Bazley's bounds for two particles on a sphere around a magnetic monopole, with Lorentzian repulsion

Two charged particles on a sphere that is pierced evenly by two flux quanta have H = ½(π₁² + π₂²) + V, with V = 3/(1 + r²) along the chord r, for unit radius. The π are kinetic momenta, every Landau level is kept, and there is no Zeeman term. E is the lowest level with total angular momentum 0, whose states are spatially symmetric.

Bounds are rounded outwards (lower ones down, upper ones up). Gaps come from the printed numbers.

Write the state as f(r) times the free state in the lowest Landau level. On f, H = 1 + K + V, and means ⟨…⟩ have the weight r⁵ on [0, 2]. Here Krᵏ = ¼k(k + 6) rᵏ − k(k + 4) rᵏ⁻², so Kr² = −12 + 4r² and Kr⁴ = −32r² + 10r⁴. ⟨Krᵏ⟩ = 0 gives ⟨r²⟩ = 3, ⟨r⁴⟩ = 48/5, ⟨r⁶⟩ = 32, ⟨r⁸⟩ = 768/7 and ⟨r¹⁰⟩ = 384.

K has eigenfunctions f₀ = 1, f₁ = 1 − (1/3)r² and f₂ = 1 − (5/6)r² + (5/32)r⁴, at 0, 4 and 10, and ⟨f₁²⟩ = ⟨1 − (2/3)r² + (1/9)r⁴⟩ = 1 − 2 + 16/15 = 1/15 and ⟨f₂²⟩ = ⟨1 − (5/3)r² + (145/144)r⁴ − (25/96)r⁶ + (25/1024)r⁸⟩ = 1 − 5 + 29/3 − 25/3 + 75/28 = 1/84. If P projects on the first n, Schwarz's inequality gives Bazley's V ≥ P(PV⁻¹P)⁻¹P. K plus this smaller operator is an n × n matrix with all other levels untouched, so its levels are lower bounds. V⁻¹ = (1 + r²)/3 needs
⟨f₀|1 + r²|f₀⟩ = ⟨1 + r²⟩ = 1 + 3 = 4
⟨f₀|1 + r²|f₁⟩ = ⟨1 + (2/3)r² − (1/3)r⁴⟩ = 1 + 2 − 16/5 = −1/5
⟨f₁|1 + r²|f₁⟩ = ⟨1 + (1/3)r² − (5/9)r⁴ + (1/9)r⁶⟩ = 1 + 1 − 16/3 + 32/9 = 2/9
⟨f₀|1 + r²|f₂⟩ = ⟨1 + (1/6)r² − (65/96)r⁴ + (5/32)r⁶⟩ = 1 + 1/2 − 13/2 + 5 = 0
⟨f₁|1 + r²|f₂⟩ = ⟨1 − (1/6)r² − (211/288)r⁴ + (55/144)r⁶ − (5/96)r⁸⟩ = 1 − 1/2 − 211/30 + 110/9 − 40/7 = −8/315
⟨f₂|1 + r²|f₂⟩ = ⟨1 − (2/3)r² − (95/144)r⁴ + (215/288)r⁶ − (725/3072)r⁸ + (25/1024)r¹⁰⟩ = 19/504.
Normalized, V⁻¹ ≈ [[1.333, −0.2582, 0], [−0.2582, 1.111, −0.3005], [0, −0.3005, 1.056]], which is inverted before rounding.
n = 1 gives the level 3/4 ≈ 0.750 < 4, so E − 1 ≥ 0.750.
For n = 2, inverting and adding K gives [[0.785, 0.182], [0.182, 4.942]], with lowest eigenvalue 2.8635 − √(2.0785² + 0.182²) ≈ 0.777 < 10, so E − 1 ≥ 0.777.
For n = 3, inverting and adding K gives [[0.788, 0.198, 0.057], [0.198, 5.025, 0.292], [0.057, 0.292, 11.030]], with lowest eigenvalue 0.779 < 18, so E − 1 ≥ 0.778.

Rayleigh–Ritz in the same functions gives upper bounds. Here are the bounds on E − 1, with gaps relative to V's shift of this level, about 0.779.
n | lower | upper | gap
1 | 0.750 | 0.789 | 5.0%
2 | 0.7773 | 0.7794 | 0.27%
4 | 0.779127 | 0.779147 | 0.0026%
8 | 0.7791457410 | 0.7791457460 | 6.4×10⁻⁷%
Altogether 1.7791457410 ≤ E ≤ 1.7791457460.